A one-particle bond with moving nuclei: masses 60, 12 and 1 and charges 0.9, 0.9 and −1

In the 3D continuum (ħ = 1), three particles with masses 60, 12 and 1 and charges 0.9, 0.9 and −1 have
H = p₁²/120 + p₂²/24 + p₃²/2 + 0.81/r₁₂ − 0.9/r₁₃ − 0.9/r₂₃.
E is the bottom of the spectrum at zero total momentum.

Final and intermediate bounds are rounded outwards (lower ones down, upper ones up) unless uncertified, with their coefficients and those of P rounded in the safe direction. Gaps come from the printed bounds.

1. Trial states. Any state's mean energy bounds E from above. With R = r₁₂, take ψ² = Rⁿ exp(−r₁₃ − r₂₃ − (b − 1)R). Integrating out particle 3 leaves R the weight (3 + 3R + R²)Rⁿ⁺²e^(−bR), and a factor 1/r₁₃ replaces the bracket by 3 + 3R. Below, the integrals are in units of n!/bⁿ⁺¹. By parts, ψ = e^(−F) has ⟨pᵢ²⟩ = ⟨∇ᵢ²F⟩/2. With ⟨1/r₂₃⟩ = ⟨1/r₁₃⟩, that gives ⟨p₃²⟩ = ⟨1/r₁₃⟩ and ⟨p₁²⟩ = ⟨p₂²⟩ = ⟨2/r₁₃ + 2(b − 1)/R − n/R²⟩/4. The kinetic energy is T = 0.525⟨1/r₁₃⟩ + (2(b − 1)⟨1/R⟩ − n⟨1/R²⟩)/80, and the net attraction is V = 1.8⟨1/r₁₃⟩ − 0.81⟨1/R⟩. The best dilation gives −V²/(4T). A scan up to n = 24 suggests the last of these:
n = 0, b = 1.16: the norm is 6/1.16² + 18/1.16³ + 24/1.16⁴ ≈ 29.24580, and ⟨1/r₁₃⟩ ≈ (6/1.16² + 18/1.16³)/29.24580 ≈ 0.546773 and ⟨1/R⟩ ≈ (3/1.16 + 6/1.16² + 6/1.16³)/29.24580 ≈ 0.372331.
So T ≤ 0.28855, V ≥ 0.68260 and E ≤ −0.68260²/(4·0.28855) ≤ −0.4036.
n = 2, b = 2: the norm is 36/2² + 180/2³ + 360/2⁴ = 54, and ⟨1/r₁₃⟩ ≈ (36/2² + 180/2³)/54 ≈ 7/12, ⟨1/R⟩ ≈ (9/2 + 36/2² + 60/2³)/54 ≈ 7/18 and ⟨1/R²⟩ ≈ (3 + 9/2 + 12/2²)/54 ≈ 7/36.
So T ≤ 0.31112, V ≥ 0.735 and E ≤ −0.735²/(4·0.31112) ≤ −0.4340.
n = 7, b = 3.9: the norm is 216/3.9² + 2160/3.9³ + 7920/3.9⁴ ≈ 84.84919, and ⟨1/r₁₃⟩ ≈ (216/3.9² + 2160/3.9³)/84.84919 ≈ 0.596523, ⟨1/R⟩ ≈ (24/3.9 + 216/3.9² + 720/3.9³)/84.84919 ≈ 0.382948 and ⟨1/R²⟩ ≈ (3 + 24/3.9 + 72/3.9²)/84.84919 ≈ 0.163674.
So T ≤ 0.32662, V ≥ 0.76355 and E ≤ −0.76355²/(4·0.32662) ≤ −0.4462.

2. Fixed nuclei, from below. Dropping p₁² and p₂² can only lower E (Brattsev and Epstein). With r₁ and r₂ for r₁₃ and r₂₃, in units of length 10/9, E is at least 0.81 times the least value of ε + 0.9/R, where ε is the lowest level of h = −∇²/2 − 1/r₁ − 1/r₂ with centres R apart. Put ξ = (r₁ + r₂)/R, η = (r₂ − r₁)/R, x = η² and ψ = (ξ + c)^σ·e^(−pξ)P(x), with σ = 2R/(2p) − 1. Then hψ/ψ + 2p²/R² = (GP/P − f)/(2r₁r₂), where y = 1/(ξ + c),
f = σ[2pc + σ + 1 − 2(p(c² − 1) + cσ)y + (σ − 1)(c² − 1)y²] and GP = (1 − x)(p²P − 2P′ − 4xP″) + 4xP′.
By Barta's inequality, P > 0 and GP ≥ P·max f prove that h is at least −2p²/R². P comes from the power series, and a polynomial is nonnegative on [0, 1] if its coefficients' running sums are.
R = 1.2, p = 0.997: σ = 2.4/1.994 − 1 ≈ 0.20361, and c = 0.92 gives f ≤ 0.6186 − 0.0139y + 0.0250y² ≤ 0.6186 for 0 < y ≤ 1/1.92. P = 1 + 0.187x has GP − 0.6186P = 0.001409 + 0.198192483x − 0.185879683x² ≥ 0. So R²ε ≥ −1.988018.
R = 3, p = 2.04: σ = 6/4.08 − 1 ≈ 0.47059, and c = 0.9 gives f ≤ 2.421 − 0.033y + 0.048y² ≤ 2.421 for 0 < y ≤ 1/1.9. P = 1 + 0.87x + 0.21x² has GP − 2.421P = 0.0006 + 0.052722x + 0.944934x² − 0.873936x³ ≥ 0. So R²ε ≥ −8.3232.
R = 6.2, p = 3.6: σ = 12.4/7.2 − 1 ≈ 0.72222, and c = 0.9 gives f ≤ 5.924 + 0.050y + 0.039y² ≤ 5.962 for 0 < y ≤ 1/1.9. P = 1 + 3.49x + 2.7x² + 0.92x³ + 0.18x⁴ has GP − 5.962P = 0.018 + 0.00302x + 0.0642x² + 0.00616x³ + 2.29644x⁴ − 2.3328x⁵ ≥ 0. So R²ε ≥ −25.92.

3. Between those distances. R²ε is concave, since in units of R the operator R²h is linear in R. So it lies above its chords, and for U = ε + 0.9/R:
R ≤ 0.68: the united atom gives R²ε ≥ −2R², and U ≥ −0.677.
0.68 to 1.2: R²ε ≥ 0.465 − 2.045R, so U ≥ 0.465/R² − 1.145/R ≥ −0.705, with the minimum at R ≈ 0.812.
1.2 to 3: R²ε ≥ 2.235 − 3.520R, so U ≥ 2.235/R² − 2.62/R ≥ −0.768, with the minimum at R ≈ 1.71.
3 to 6.2: R²ε ≥ 8.173 − 5.499R, so U ≥ 8.173/R² − 4.599/R ≥ −0.647, with the minimum at R ≈ 3.55.
R ≥ 6.2: ε rises with R (Lieb and Simon), so U ≥ −25.92/6.2² ≥ −0.675.
So E ≥ −0.81·0.768 ≥ −0.6221.

Result: −0.6221 ≤ E ≤ −0.4462. The gap is 39.4% of the trial state's total binding, 0.4462. The continuum starts with the atom of particles 1 and 3, at −(60/61)·0.9²/2 = −243/610. So the system is bound by at least 0.0478, against 0.00523 from n = 0. The exact fixed-nucleus curve, which guided each R and p, would give −0.531 as the lower bound (uncertified).

Second case. Three particles with masses 60, 12 and 1 and charges 1, 1 and −1 have
H = p₁²/120 + p₂²/24 + p₃²/2 + 1/r₁₂ − 1/r₁₃ − 1/r₂₃.

1. Trial states. The kinetic energy is T = 0.525⟨1/r₁₃⟩ + (2(b − 1)⟨1/R⟩ − n⟨1/R²⟩)/80, and the net attraction is V = 2⟨1/r₁₃⟩ − ⟨1/R⟩. The best dilation gives −V²/(4T). A scan up to n = 24 suggests the last of these:
n = 0, b = 1.1: the norm is 6/1.1² + 18/1.1³ + 24/1.1⁴ ≈ 34.87467, and ⟨1/r₁₃⟩ ≈ (6/1.1² + 18/1.1³)/34.87467 ≈ 0.529965 and ⟨1/R⟩ ≈ (3/1.1 + 6/1.1² + 6/1.1³)/34.87467 ≈ 0.349647.
So T ≤ 0.27911, V ≥ 0.71028 and E ≤ −0.71028²/(4·0.27911) ≤ −0.4518.
n = 2, b = 1.9: the norm is 36/1.9² + 180/1.9³ + 360/1.9⁴ ≈ 63.83929, and ⟨1/r₁₃⟩ ≈ (36/1.9² + 180/1.9³)/63.83929 ≈ 0.567287, ⟨1/R⟩ ≈ (9/1.9 + 36/1.9² + 60/1.9³)/63.83929 ≈ 0.367435 and ⟨1/R²⟩ ≈ (3 + 9/1.9 + 12/1.9²)/63.83929 ≈ 0.173262.
So T ≤ 0.30177, V ≥ 0.76713 and E ≤ −0.76713²/(4·0.30177) ≤ −0.4875.
n = 8, b = 4: the norm is 270/4² + 2970/4³ + 11880/4⁴ ≈ 109.688, and ⟨1/r₁₃⟩ ≈ (270/4² + 2970/4³)/109.688 ≈ 0.57692, ⟨1/R⟩ ≈ (27/4 + 270/4² + 990/4³)/109.688 ≈ 0.35641 and ⟨1/R²⟩ ≈ (3 + 27/4 + 90/4²)/109.688 ≈ 0.14017.
So T ≤ 0.31560, V ≥ 0.79743 and E ≤ −0.79743²/(4·0.31560) ≤ −0.5037.

2. Fixed nuclei, from below. With r₁ and r₂ for r₁₃ and r₂₃, E is at least the least value of ε + 1/R, where ε is the lowest level of h = −∇²/2 − 1/r₁ − 1/r₂ with centres R apart.
R = 1.4, p = 1.14: σ = 2.8/2.28 − 1 ≈ 0.22807, and c = 0.9 gives f ≤ 0.749 + 0.006y + 0.034y² ≤ 0.762 for 0 < y ≤ 1/1.9. P = 1 + 0.26x has GP − 0.762P = 0.0176 + 0.400176x − 0.337896x² ≥ 0. So R²ε ≥ −2.5992.
R = 3.7, p = 2.38: σ = 7.4/4.76 − 1 ≈ 0.55462, and c = 0.895 gives f ≤ 3.226 − 0.025y + 0.050y² ≤ 3.227 for 0 < y ≤ 1/1.895. P = 1 + 1.218x + 0.384x² + 0.057x³ has GP − 3.227P = 0.0014 + 0.0043532x + 0.0067224x² + 0.3578022x³ − 0.3228708x⁴ ≥ 0. So R²ε ≥ −11.3288.
R = 8.2, p = 4.62: σ = 16.4/9.24 − 1 ≈ 0.77489, and c = 0.9 gives f ≤ 7.820 + 0.280y + 0.034y² ≤ 7.977 for 0 < y ≤ 1/1.9. P = 1 + 6.6x + 8.8x² + 5.1x³ + 1.7x⁴ has GP − 7.977P = 0.1674 + 0.88044x − 0.23992x² − 0.65698x³ + 36.26814x⁴ − 36.28548x⁵ ≥ 0. So R²ε ≥ −42.6888.

3. Between those distances. R²ε is concave, since in units of R the operator R²h is linear in R. So it lies above its chords, and for U = ε + 1/R:
R ≤ 0.73: the united atom gives R²ε ≥ −2R², and U ≥ −0.631.
0.73 to 1.4: R²ε ≥ 0.605 − 2.289R, so U ≥ 0.605/R² − 1.289/R ≥ −0.687, with the minimum at R ≈ 0.939.
1.4 to 3.7: R²ε ≥ 2.715 − 3.796R, so U ≥ 2.715/R² − 2.796/R ≥ −0.720, with the minimum at R ≈ 1.94.
3.7 to 8.2: R²ε ≥ 14.456 − 6.969R, so U ≥ 14.456/R² − 5.969/R ≥ −0.617, with the minimum at R ≈ 4.84.
R ≥ 8.2: ε rises with R (Lieb and Simon), so U ≥ −42.6888/8.2² ≥ −0.635.
So E ≥ −0.720 = −0.72.

Result: −0.72 ≤ E ≤ −0.5037. The gap is 42.9% of the trial state's total binding, 0.5037. The continuum starts with the atom of particles 1 and 3, at −(60/61)·1²/2 = −30/61. So the system is bound by at least 0.0118, which the states with n = 0 and n = 2 fail to prove. The exact fixed-nucleus curve would give −0.603 as the lower bound (uncertified).